A particle in a convex heptagon

The vertices are A(0, 0), B(5, 0), C(6, 1), D(7, 5), E(5, 6), F(1, 7) and G(0, 1). Bound the lowest eigenvalue λ of the continuum −∇² with hard walls.

Bounds are rounded outwards (lower ones down, upper ones up), and mean energies are rounded up. Gaps and errors come from the printed bounds.

Each side has a linear function d that vanishes on it, and a point's distance from it is d/|∇d|.

side | function | length | value at (3, 3) | length/distance
AB | d₁ = y | 5 | 3 | 5/3
BC | d₂ = y + 5 − x | √2 | 5 | 2/5
CD | d₃ = y + 23 − 4x | √17 | 14 | 17/14
DE | d₄ = 17 − x − 2y | √5 | 8 | 5/8
EF | d₅ = 29 − x − 4y | √17 | 14 | 17/14
FG | d₆ = 6x + 1 − y | √37 | 16 | 37/16
GA | d₇ = x | 1 | 3 | 1/3

The area is S = 37.5, the perimeter P = 23.979, and the last column adds up to Q = 7.7661. As 25d₃ + 2d₅ + 17d₆ = 650, the inradius is R ≤ 650/(25√17 + 2√17 + 17√37) ≤ 3.028. With j = 2.4048255… the first zero of J₀, the classical inequalities for convex regions give:

name | inequality | bound
Hersch | λ ≥ (π/2R)² | 0.2691
Makai | λ ≥ (πP/4S)² | 0.2522
Faber–Krahn | λ ≥ πj²/S | 0.4844
Pólya–Szegő | λ ≤ j²Q/2S | 0.5989
Pólya | λ ≤ (πP/2S)² | 1.009

Next, |∇ψ|² = (∂yψ)² + (∂xψ)². The longest chords in these directions are 7×(0, 1) (between F and (1, 0)) and (19/3)×(1, 0) (between D and (2/3, 5)). On a chord t×v, the squared derivative along v costs at least π²/t², so λ ≥ π²(1/49 + 9/361) ≥ 0.4474.

Barta's bound is the infimum of −∇²φ/φ for a positive φ. With φ = d₁^0.9 d₃^0.9 d₅ d₆ that ratio is

0.09/d₁² + 1.53/d₃² − 1.62/(d₁d₃) + 7.2/(d₁d₅) + 1.8/(d₁d₆) + 45/(d₃d₆) + 4/(d₅d₆).

Exact Bernstein coefficients on 15 triangles show it to be at least 0.396. At (3.6, 3.1), where d = (3.1, 4.5, 11.7, 7.2, 13, 19.5, 3.6), it is 0.3973. This bound is below Faber–Krahn's.

Crouzeix–Raviart elements prove λ₂ ≥ 1.24, so Temple's bound is mean − variance/(1.24 − mean). The trial states are d₁d₂d₃d₄d₅d₆d₇ times a polynomial. The mean energy and variance below belong to the polynomial that is best for Temple, and Rayleigh's upper bound has its own.

degree | terms | mean | variance | Temple | Rayleigh | gap/Rayleigh | time
0 | 1 | 0.57062 | 0.228745 | 0.2288 | 0.57062 | 60% | 10 ms
1 | 3 | 0.5737 | 0.2218 | 0.2408 | 0.5646 | 57% | 10 ms
2 | 6 | 0.563127 | 0.203825 | 0.2619 | 0.5408 | 52% | 10 ms
4 | 15 | 0.5614 | 0.1648 | 0.3185 | 0.5291 | 40% | 30 ms
6 | 28 | 0.55907 | 0.13672 | 0.3582 | 0.5250 | 32% | 40 ms
8 | 45 | 0.5620 | 0.11457 | 0.3930 | 0.5234 | 25% | 70 ms

Lehmann–Goerisch with 891 quintic finite-element functions gives 0.5219401 ≤ λ ≤ 0.5219407. Measured from the latter, Temple's error at degree 8 is about 88 times Rayleigh's. At G, with 170.5°, ψ grows as r^1.06, but these polynomials as r².